Li₃H⁹⁺ as a puckered square: a lower bound from the local energy of a combination of Slater functions

An electron moves around these fixed nuclei, with positions (x, y, z) in bohr:
  1: charge 1 at (0.342, 0, 0.112)
  2: charge 3 at (0.082, 0.26, −0.058)
  3: charge 3 at (0.082, −0.26, −0.058)
  4: charge 3 at (−0.178, 0, 0.112)
E is the ground-state energy. In atomic units, without the constant repulsion between the nuclei, H = −∇²/2 + V, where V is the sum over the nuclei of −(charge)/(distance from the nucleus). Write Δ for ∇².
A variational calculation with many Gaussians gives E ≈ −22.163 (computed). The task is to prove a lower bound without a basis set.

Terms that are alike share a coefficient, and are written as sums:
  Σ is over all the nuclei
  Σ_A is over nucleus 1
  Σ_B is over nuclei 2 and 3
  Σ_C is over nucleus 4
  Σ_K is over the pairs (1, 2) and (1, 3), 0.41 apart
  Σ_L is over the pairs (2, 4) and (3, 4), 0.41 apart
  Σ_M is over the pair (1, 4), 0.52 apart
  Σ_N is over the pair (2, 3), 0.52 apart
  Σ_T is over the triple (1, 2, 3)
  Σ_U is over the triples (1, 2, 4) and (1, 3, 4)
Inside a sum, a, b and d are the electron's distances from the first, second and third nucleus. So |∇a| = 1 and Δa = 2/a, and c = ∇a·∇b is the cosine of the angle between the directions to the two nuclei. Also r² = x² + y² + z².

For a positive function P, which may have cusps but no kink across a surface, the local energy of φ = P is
  W = Hφ/φ = V − ΔP/(2P).
For any state ψ, integration by parts gives ⟨ψ|H − W|ψ⟩ = ∫|∇ψ − ψ∇φ/φ|²/2 ≥ 0, so E ≥ inf W (Barta's inequality). If P is a linear combination of fixed functions, W ≥ a given bound is one linear constraint on the coefficients for each point, so the best bound comes from linear programs, and needs no integrals. Only a few constraints are active. Adding a multiple of f to P changes W at the rate ((V − W)f − Δf/2)/P. The sum of these rates, weighted by the active constraints' Lagrange multipliers, is the rate at which the best bound starts to change, so it gives the coefficient's sign. The exception is an f that outgrows P far away, as a negative coefficient would then make P negative. Limits are for ε → 0⁺. Where W diverges, the constraint is that its leading coefficient is not negative, and the rates are those of that coefficient. The rates use the printed coefficients. Multipliers and optimized values are only computed. The multipliers add up to 1, apart from those where W diverges, and negligible ones are left out. “Proved” means that P > 0 and W ≥ the bound were verified for all configurations by interval arithmetic on boxes, with 1/r as a coordinate far away, and with each pole bounded through its coefficient. Proved bounds are rounded down, and the gaps and their percentages come from the bounds and E as printed.

Far away, W tends to −k²/2 if P falls off as exp(−kr), so the bound can only approach E if k ≤ √(−2E) ≈ 6.66. Start with equal orbitals on all the nuclei, P = Σ(exp(−5.7a)). At a nucleus, W has a pole with coefficient 5.7/P minus the charge. For one nucleus of each kind:
  nucleus 1: P ≈ 1.250, coefficient 3.560
  nucleus 2: P ≈ 1.250, coefficient 1.560
  nucleus 4: P ≈ 1.250, coefficient 1.560
No pole is negative, and E ≥ −32.8 is proved, which leaves a gap of 11 to the computed E. W is lowest at (0.02, 0, 0), 0.23 from nucleus 4, which is constraint (1).

Each new term comes from a scan of simple ones, with exponents and constants sized from the variational calculation. Every candidate in turn is added, with all the coefficients roughly optimized, and is set aside if that fails or makes them very large. One of the rest is picked by how close its bound comes to the computed E, with a penalty for a long formula. The other candidates shown are sampled afterwards, favouring those that gain, but leaving out any that beat it or nearly tie. Pairs of the candidates shown are tried too, though some may be skipped. A pair is kept only if it looks clearly better than those tried that include the term picked and have no tiny coefficient. The search also tries dropping a term that it added earlier. These tries are reported only when they are adopted.

Round 1. About 150 candidates are tried for a term βf, including these:
  f = exp(−10√(0.3 + r²)), Δf = (100r²/(0.3 + r²) + 10r²/((0.3 + r²)√(0.3 + r²)) − 30/√(0.3 + r²)) exp(−10√(0.3 + r²)).
  f = Σ_K(a² exp(−5.7b)), Δf = Σ_K((6 − 11.4a²/b + 32.49a² − 22.8ac) exp(−5.7b)). It outgrows P far away, so β ≥ 0.
  f = Σ_A(exp(−10a)), Δf = Σ_A((100 − 20/a) exp(−10a)).
  f = Σ_U(exp(−1.9a − 1.9b − 1.9d)).
  f = Σ_M(exp(−2.85a − 2.85b)), Δf = Σ_M((−5.7/a − 5.7/b + 16.245(1 + c)) exp(−2.85a − 2.85b)).
  f = Σ_K((a + b) exp(−2.85a − 2.85b)), Δf = Σ_K((2/a − 5.7(a + b)/a + 2/b − 5.7(a + b)/b − 11.4(1 + c) + 16.245(1 + c)(a + b)) exp(−2.85a − 2.85b)). It outgrows P far away, so β ≥ 0.
  f = y² exp(−10√(0.1 + r²)), Δf = (2 + 100r²y²/(0.1 + r²) + 10r²y²/((0.1 + r²)√(0.1 + r²)) − 70y²/√(0.1 + r²)) exp(−10√(0.1 + r²)).
With all the coefficients optimized again:
  f | rate at (1) | best β | bound
  exp(−10√(0.3 + r²)) | 0.11 | 140 | −26.1
  Σ_K(a² exp(−5.7b)) | −1.3 | no gain (meaning under about 1% of what is left to gain)
  Σ_A(exp(−10a)) | −1.0 | −0.49 | −32.3
  Σ_U(exp(−1.9a − 1.9b − 1.9d)) | 6.3 | 3.3 | −26.5
  Σ_M(exp(−2.85a − 2.85b)) | 3.0 | 2.7 | −29.6
  Σ_K((a + b) exp(−2.85a − 2.85b)) | 1.0 | 2.0 | −31.9
  y² exp(−10√(0.1 + r²)) | −0.050 | −38 | −31.5
Keep exp(−10√(0.3 + r²)), so that P = Σ(exp(−5.7a)) + β exp(−10√(0.3 + r²)).
With β = 140, E ≥ −26.2 is proved, which leaves a gap of 4.0.
At the optimum, the active constraint is:
  (1) (0.06, 0.166, −0.006), 0.11 from nucleus 2: multiplier 1

Round 2. About 140 candidates are tried for a term γf, including these:
  f = Σ_K(exp(−2.85a − 2.85b)), Δf = Σ_K((−5.7/a − 5.7/b + 16.245(1 + c)) exp(−2.85a − 2.85b)).
  f = Σ_M(exp(−4.56a − 1.14b)), Δf = Σ_M((−9.12/a − 2.28/b + 1.2996(17 + 8c)) exp(−4.56a − 1.14b)).
  f = Σ_M((a² − b²) exp(−15a)), Δf = Σ_M((−90a + 30b²/a + 225a² − 225b² + 60bc) exp(−15a)).
  f = Σ_L(a exp(−5.7b)), Δf = Σ_L((2/a − 11.4a/b + 32.49a − 11.4c) exp(−5.7b)). It outgrows P far away, so γ ≥ 0.
  f = Σ_L((a + b) exp(−2.85a − 2.85b)), Δf = Σ_L((2/a − 5.7(a + b)/a + 2/b − 5.7(a + b)/b − 11.4(1 + c) + 16.245(1 + c)(a + b)) exp(−2.85a − 2.85b)). It outgrows P far away, so γ ≥ 0.
  f = Σ_M((a² − b²) exp(−10a)), Δf = Σ_M((−60a + 20b²/a + 100a² − 100b² + 40bc) exp(−10a)).
  f = Σ_A(exp(−5.7a)), Δf = Σ_A((32.49 − 11.4/a) exp(−5.7a)).
With all the coefficients optimized again:
  f | rate at (1) | best γ | bound
  Σ_K(exp(−2.85a − 2.85b)) | 0.31 | no gain
  Σ_M(exp(−4.56a − 1.14b)) | −1.4 | −0.85 | −25.2
  Σ_M((a² − b²) exp(−15a)) | 0.042 | 1.1 | −26.1
  Σ_L(a exp(−5.7b)) | −2.9 | no gain
  Σ_L((a + b) exp(−2.85a − 2.85b)) | −2.1 | no gain
  Σ_M((a² − b²) exp(−10a)) | 0.17 | 1.7 | −25.9
  Σ_A(exp(−5.7a)) | −2.1 | −0.80 | −24.6
Keep Σ_A(exp(−5.7a)), so that P = Σ(exp(−5.7a)) + β exp(−10√(0.3 + r²)) + γ Σ_A(exp(−5.7a)).
With γ = −0.8 and β = 140, E ≥ −24.6 is proved, which leaves a gap of 2.4.
At the optimum, the active constraints are:
  (1) (0.01, 0.17, 0.01), 0.13 from nucleus 2: multiplier 0.59
  (2) (0.22, 0, 0.62), 0.52 from nucleus 1: multiplier 0.41

Round 3. About 140 candidates are tried for a term δf, including these:
  f = Σ_C(a² exp(−5.7a)), Δf = Σ_C((6 − 34.2a + 32.49a²) exp(−5.7a)). It outgrows P far away, so δ ≥ 0.
  f = Σ_L((a − b) exp(−5.7a)), Δf = Σ_L((2/a − 11.4(a − b)/a − 2/b + 11.4(c − 1) + 32.49(a − b)) exp(−5.7a)).
  f = Σ_L((a² − b²) exp(−10a)), Δf = Σ_L((−60a + 20b²/a + 100a² − 100b² + 40bc) exp(−10a)).
  f = Σ_B(exp(−15a)), Δf = Σ_B((225 − 30/a) exp(−15a)).
With all the coefficients optimized again:
  f | rates at (1), (2) | weighted sum | best δ | bound
  Σ_C(a² exp(−5.7a)) | −0.15, 1.5 | 0.53 | 0.12 | −24.52
  Σ_L((a − b) exp(−5.7a)) | 2.5, 0.40 | 1.6 | 0.41 | −24.11
  Σ_L((a² − b²) exp(−10a)) | 1.6, 0.0071 | 0.95 | 1.2 | −24.29
  Σ_B(exp(−15a)) | −2.1, −0.027 | −1.3 | −0.12 | −24.42
Keep Σ_L((a − b) exp(−5.7a)), so that P = Σ(exp(−5.7a)) + β exp(−10√(0.3 + r²)) + γ Σ_A(exp(−5.7a)) + δ Σ_L((a − b) exp(−5.7a)).
With δ = 0.4, γ = −0.8 and β = 112, E ≥ −24.16 is proved, which leaves a gap of 2.0.
At the optimum, the active constraints are:
  (1) (0.46, 0, −0.39), 0.52 from nucleus 1: multiplier 0.51
  (2) (0.2, 0.14, 0), 0.18 from nucleus 2: multiplier 0.42
  (3) (0.13, 0.15, −0.01), 0.13 from nucleus 2: multiplier 0.07

Round 4. So far k = 5.7. Try other values in P = Σ(exp(−ka)) + β exp(−10√(0.3 + r²)) + γ Σ_A(exp(−ka)) + δ Σ_L((a − b) exp(−ka)), optimizing the coefficients for each:
  k = 4.7: −26.52
  k = 5.3: −24.77
  k = 5.7: −24.11
  k = 6.2: −25.21
  k = 6.6: −26.57
So k stays at 5.7.

Round 5. About 140 candidates are tried for a term ηf, including these:
  f = y² exp(−5.7√(0.3 + r²))/(0.3 + r²), Δf = (2/(0.3 + r²) − 39.9y²/((0.3 + r²)√(0.3 + r²)) − 14y²/(0.3 + r²)² + 32.49r²y²/(0.3 + r²)² + 28.5r²y²/((0.3 + r²)²√(0.3 + r²)) + 8r²y²/(0.3 + r²)³) exp(−5.7√(0.3 + r²)).
  f = Σ_N(exp(−4.56a − 1.14b) + exp(−1.14a − 4.56b)), Δf = Σ_N((−9.12/a − 2.28/b + 1.2996(17 + 8c)) exp(−4.56a − 1.14b) + (−2.28/a − 9.12/b + 1.2996(17 + 8c)) exp(−1.14a − 4.56b)).
  f = Σ_T(exp(−1.9a − 1.9b − 1.9d)).
  f = x exp(−10√(0.3 + r²)), Δf = (100r²x/(0.3 + r²) + 10r²x/((0.3 + r²)√(0.3 + r²)) − 50x/√(0.3 + r²)) exp(−10√(0.3 + r²)).
  f = Σ_M(exp(−2.85a − 2.85b)).
With all the coefficients optimized again:
  f | rates at (1), (2), (3) | weighted sum | best η | bound
  y² exp(−5.7√(0.3 + r²))/(0.3 + r²) | −0.12, −0.039, −0.032 | −0.080 | −1.1 | −24.03
  Σ_N(exp(−4.56a − 1.14b) + exp(−1.14a − 4.56b)) | 2.5, 2.2, 3.6 | 2.5 | 0.25 | −23.76
  Σ_T(exp(−1.9a − 1.9b − 1.9d)) | 2.0, 2.6, 1.4 | 2.2 | 0.38 | −23.51
  x exp(−10√(0.3 + r²)) | 0.0084, 0.012, 0.0067 | 0.0098 | 56 | −23.67
  Σ_M(exp(−2.85a − 2.85b)) | 0.45, 0.29, −0.97 | 0.28 | 0.16 | −24.09
Keep Σ_T(exp(−1.9a − 1.9b − 1.9d)), so that P = Σ(exp(−5.7a)) + β exp(−10√(0.3 + r²)) + γ Σ_A(exp(−5.7a)) + δ Σ_L((a − b) exp(−5.7a)) + η Σ_T(exp(−1.9a − 1.9b − 1.9d)).
With η = 0.4, δ = 0.74, γ = −0.91 and β = 81, E ≥ −23.54 is proved, which leaves a gap of 1.4.

In all, P = Σ(exp(−5.7a)) + 81 exp(−10√(0.3 + r²)) − 0.91 Σ_A(exp(−5.7a)) + 0.74 Σ_L((a − b) exp(−5.7a)) + 0.4 Σ_T(exp(−1.9a − 1.9b − 1.9d))
gives E ≥ −23.54. The gap is 6.2% of the binding energy, −E.